Stretching zero-point energy of 2-bromopropane

Consider the 7 bonds to hydrogen of 2-bromopropane (SMILES CC(C)Br), leaving out all other motion: 1 is C–H (1.099 Å, a = 1.97 Å⁻¹); 2 and 3 are C–H (1.101 Å, a = 1.93 Å⁻¹); 4 and 5 are C–H (1.104 Å, a = 1.94 Å⁻¹); 6 and 7 are C–H (1.099 Å, a = 1.93 Å⁻¹). With Δrᵢ a bond's extension and aᵢ its Morse parameter, let xᵢ = aᵢΔrᵢ ∈ ℝ, pᵢ = −i∂/∂xᵢ and yᵢ = 1 − exp(−xᵢ). Wilson's kinetic matrix and B3LYP/def2-SVP force constants, rounded and without couplings under 0.4%, give symmetric matrices g and f. In cm⁻¹, H = p·gp + y·fy, with

p·gp = 70.4p₁² + 67.5(p₂² + p₃² + p₆² + p₇²) + 68.2(p₄² + p₅²) − 3.3(p₂p₄ + p₂p₆ + p₃p₅ + p₃p₇ + p₄p₆ + p₅p₇),
y·fy = 34500y₁² + 35900(y₂² + y₃²) + 34700(y₄² + y₅²) + 36200(y₆² + y₇²) + 280(y₂y₄ + y₃y₅) + 300(y₄y₆ + y₅y₇).

Bound its lowest eigenvalue E. All claims are about this model, not about experiment.

Bounds, including any figure marked "at least", are rounded outwards (lower ones down, upper ones up); within lower bounds, ε and d·η/2 are rounded up, and the bonds' energies down. The percentages below come from the printed numbers.

Uncoupled, each bond would be a Morse oscillator with energy √(gᵢᵢfᵢᵢ) − gᵢᵢ/4, in all 1540.861 + 2·1539.804 + 2·1521.306 + 2·1546.295 = 10755.671. Since |2gᵢⱼpᵢpⱼ| ≤ ε(gᵢᵢpᵢ² + gⱼⱼpⱼ²) for ε = |gᵢⱼ|/√(gᵢᵢgⱼⱼ), and likewise for f, paying for the cross terms leaves the shares (1, 0.95, 0.95, 0.95, 0.95, 0.95, 0.95) of the gᵢᵢ and (1, 0.996, 0.996, 0.991, 0.991, 0.995, 0.995) of the fᵢᵢ. So E ≥ 1540.86 + 2·1498.19 + 2·1476.44 + 2·1503.74 = 10497.6, and with one quantum in bond 4 the next level is at least 13353.3.

Completing a square with any vector field F(x) gives p·gp ≥ div F − F·g⁻¹F. Take F = N(y − η) for a matrix N with diagonal d, so that div F = Σdᵢ(1 − yᵢ), and put η = f⁻¹d/2. What remains is a quadratic form, and

E ≥ tr N − d·η/2 whenever f − Nᵀg⁻¹N ⪰ 0.

For N = diag(1558.4, 1521.3, 1521.3, 1506.4, 1506.4, 1527.9, 1527.9) that matrix has the pivots 2.69, 1570, 1570, 1070, 1070, 3.87, 3.87, and E ≥ 10669.6 − 114.25. The choice N = √(gf) makes the matrix vanish. Its trace is half the sum of the harmonic frequencies 3033.5, 3033.5, 3116.9, 3122.6, 3122.6, 3158.5, 3158.5, which before their rounding is at least 10873.134. It has d = (1558.46, 1556.41, 1556.41, 1538.04, 1538.04, 1562.89, 1562.89) and η = (0.0226, 0.0216, 0.0216, 0.0220, 0.0220, 0.0215, 0.0215), whose unrounded values give d·η/2 ≤ 118.610.

From above, take the product of exp(−bᵢ(1 − mᵢ)xᵢ + bᵢyᵢ), with b = (22.14, 23.06, 23.06, 22.56, 22.56, 23.16, 23.16) and means ⟨y⟩ = m = (0.0226, 0.0216, 0.0216, 0.022, 0.022, 0.0215, 0.0215). Its energy is 5319.08 (kinetic) + 5318.42 (variances) + 118.73 (m·fm). Ritz's method multiplies it by polynomials in y. Each distance below is to the best opposite bound, 10754.538101 or 10754.538103, relative to the anharmonic correction 118.610.

method | bound | distance | time
N diagonal | ≥ 10555.35 | 168% | 30 ms
N on bonds that meet (19 entries) | ≥ 10754.524 | 0.012% | 30 ms
N full (49 entries) | ≥ 10754.524 | 0.012% | 10 ms
degree 0 (1 function) | ≤ 10756.3 | 1.5% | 50 ms
degree 2 (36 functions) | ≤ 10754.564 | 0.022% | 50 ms
degree 4 (330 functions) | ≤ 10754.538148 | 4.0×10⁻⁵% | 70 ms
degree 6 (1716 functions) | ≤ 10754.538103 | 1.7×10⁻⁶% | 100 ms

Temple's inequality, with the variance 0.002727 at degree 6 and the next level's bound 13353.3, gives E ≥ 10754.538101. That beats the full N. So 10754.538101 ≤ E ≤ 10754.538103 for 2-bromopropane, and the uncoupled value is too high by at least 1.1.

Forcing some entries of N to zero, and maximizing its trace again, shows what the 5 kinds of pair with the largest |NᵢⱼNⱼᵢ| are worth; the loss is the fall in the lower bound. Couplings are relative to the geometric mean of the diagonal, and the correlation of the y's is the Ritz state's.

pairs | bonds | in g | in f | correlation | loss
(2,6) (3,7) | C–H, C–H | −0.024 | 0 | −0.012 | 75
(2,4) (3,5) | C–H, C–H | −0.024 | 0.004 | −0.014 | 62
(4,6) (5,7) | C–H, C–H | −0.024 | 0.004 | −0.014 | 61
(6,7) | C–H, C–H | 0 | 0 | 0.000 | <0.3
(2,3) | C–H, C–H | 0 | 0 | 0.000 | <0.3

For other masses, recalculate the full N, and the Ritz value at degree 6 with b and m adapted to the new g. A deuteron on bond 1 makes g₁₁ = 37.97 and 10348.709 ≤ E ≤ 10348.722. A deuteron on bond 2 makes g₂₂ = 36.37 and 10347.980 ≤ E ≤ 10347.995. A deuteron on bond 4 makes g₄₄ = 36.75 and 10352.931 ≤ E ≤ 10352.945. A deuteron on bond 6 makes g₆₆ = 36.37 and 10346.250 ≤ E ≤ 10346.265. In this model deuterium therefore prefers bond 6 (C–H), by at least 1.7 cm⁻¹.

Gaps and ratios use the printed bounds unless stated. Intermediate decimals and uncertified values are each rounded from full precision. The final lower bound is from Temple's inequality.